Ground state of 18 particles with the Yukawa repulsion exp(−2r)/r in a 2D quartic trap

18 identical classical particles move in 2 dimensions, each with the energy U = ρ⁴/4 at distance ρ from the centre. Each of the 153 pairs adds v = exp(−2r)/r, with r the straight-line distance. Enclose the lowest energy E₀ over all configurations.

Bounds, including the cost of any other n, are rounded outwards (lower ones down, upper ones up). Gaps come from the printed bounds, and shares of the gap are rounded so that they add up.

The tangent in r² at r = 1.5 gives v ≥ 0.099574 − 0.029504r² (rounded outwards). As Σ_pairs r² ≤ 18 Σρ², each particle is left with U − 0.531072ρ² ≥ −0.28204, and E₀ ≥ 10.1. A regular 18-gon at ρ = 1.28 has the distances 0.445, 0.876, 1.28, 1.646, 1.961, 2.217, 2.406, 2.521, 2.56. Unrounded, they give v = 0.925, 0.198, 0.0604, 0.0226, 0.0101, 0.00535, 0.00338, 0.00256, 0.00233, with U = 0.6711, so E₀ ≤ 34.20.

The best of 600 numerical descents (one mirror line), with its particles grouped by ρ, and with distances and energies from the unrounded positions:
particles | ρ | azimuths φ (°) | nearest r | ΣU | Σv within
1 | 0.002 | 148 | 0.744 | 1×10⁻¹¹ | 0
6 | 0.74 to 0.75 | 28 88 148 207 267 328 | 0.66 to 0.69 | 0.464 | 2.265
11 | 1.33 to 1.4 | 0 33 65 99 130 165 197 230 262 295 328 | 0.66 to 0.76 | 9.709 | 3.553
Pairs between rows add 1.811 (1 with 2), 0.520 (1 with 3), 6.553 (2 with 3). The total, verified and rounded up, gives E₀ ≤ 24.876.

Let K(x, x′) = Σ_m K_m(ρ, ρ′) cos m(φ − φ′). If each K_m is a positive semidefinite form in a few functions of ρ, then Σ_ij K, with i = j included, is a sum of squares. Subtracting it and sharing the one-body terms among the pairs gives E₀ ≥ 153 min [v − 2K(x, x′) + W(x) + W(x′)] with W = [U − K(x, x)]/17. With functions adapted to the trial configuration above, a semidefinite program picks K at sampled positions, and the minimum is then bounded rigorously on small cells, and far out by the growth of U. Its dual, the relaxed optimum, is a pair distribution that no configuration need have. The table gives its (uncertified) particle count and mean ρ in zones cut midway between the rows above. Gaps are relative to 18a|v′(a)| = 16.6, with a = 0.667 the median nearest distance.
functions for m = 0, 1, … | relaxed optimum | lower bound | gap | seconds
3 2 1 1 | 0.28 at 0.19, 5.08 at 0.72, 12.64 at 1.23 | 18.42 | 39% | 8.0
4 2 2 2 1 1 1 | 1.82 at 0.24, 2.38 at 0.78, 13.8 at 1.23 | 21.37 | 21% | 9.1
5 4 3 3 2 2 2 1 1 1 | 0.09 at 0.2, 5.41 at 0.62, 12.5 at 1.32 | 24.327 | 3.3% | 9.1
7 6 5 5 4 4 3 3 2 2 2 1 1 1 | 0.98 at 0.03, 5.77 at 0.74, 11.25 at 1.36 | 24.821 | 0.33% | 18
9 8 7 7 6 6 5 5 5 4 4 3 3 2 2 2 2 1 1 1 | 1 at ≈0, 5.77 at 0.74, 11.23 at 1.36 | 24.840 | 0.22% | 30

A harmonic costs nothing on a thin ring where its own sum vanishes. On the trial's largest row, the unrounded angles give Σ_ij cos m(φ − φ′) = 0.002, 1×10⁻⁵, 7×10⁻⁶, 0.0008, 0.1, 0.13, 0.0008, 2×10⁻⁵, 0.0005, 0.21, 119.47, 0.38, 0.0001, 0.0004 for m = 1 to 14. Of the best kernel's gap of 0.036 (with shares from unrounded values), 20% is the trial's Σ_ij K, led by m = 5 (7%), m = 0 (6%) and m = 6 (4%). Passing from sampled positions to whole cells loses 48%, and the rest is pairs above the minimum.

The number n of particles with ρ < 0.375 is 1 in the trial and 1 in the best kernel's relaxed optimum. Once n is fixed, pairs with two, one or no particles there can have separate minima. For n = 1 a new kernel gives 17 × 0.164742 + 136 × 0.16206 ≥ 24.840. One more kernel is made for n = 0 and one for n = 2 to 18 together (62 s in all), and each n takes the best bound from any kernel, the earlier ones included:
n | E, at least
0 | 24.950
1 | 24.840
2 | 25.002
3 | 25.182
4 to 18 | 25.359
Every ground state thus has n = 1, and any other n costs at least 0.074 more. In all, 24.840 ≤ E₀ ≤ 24.876, a gap of 0.22% against the tangent's 89%.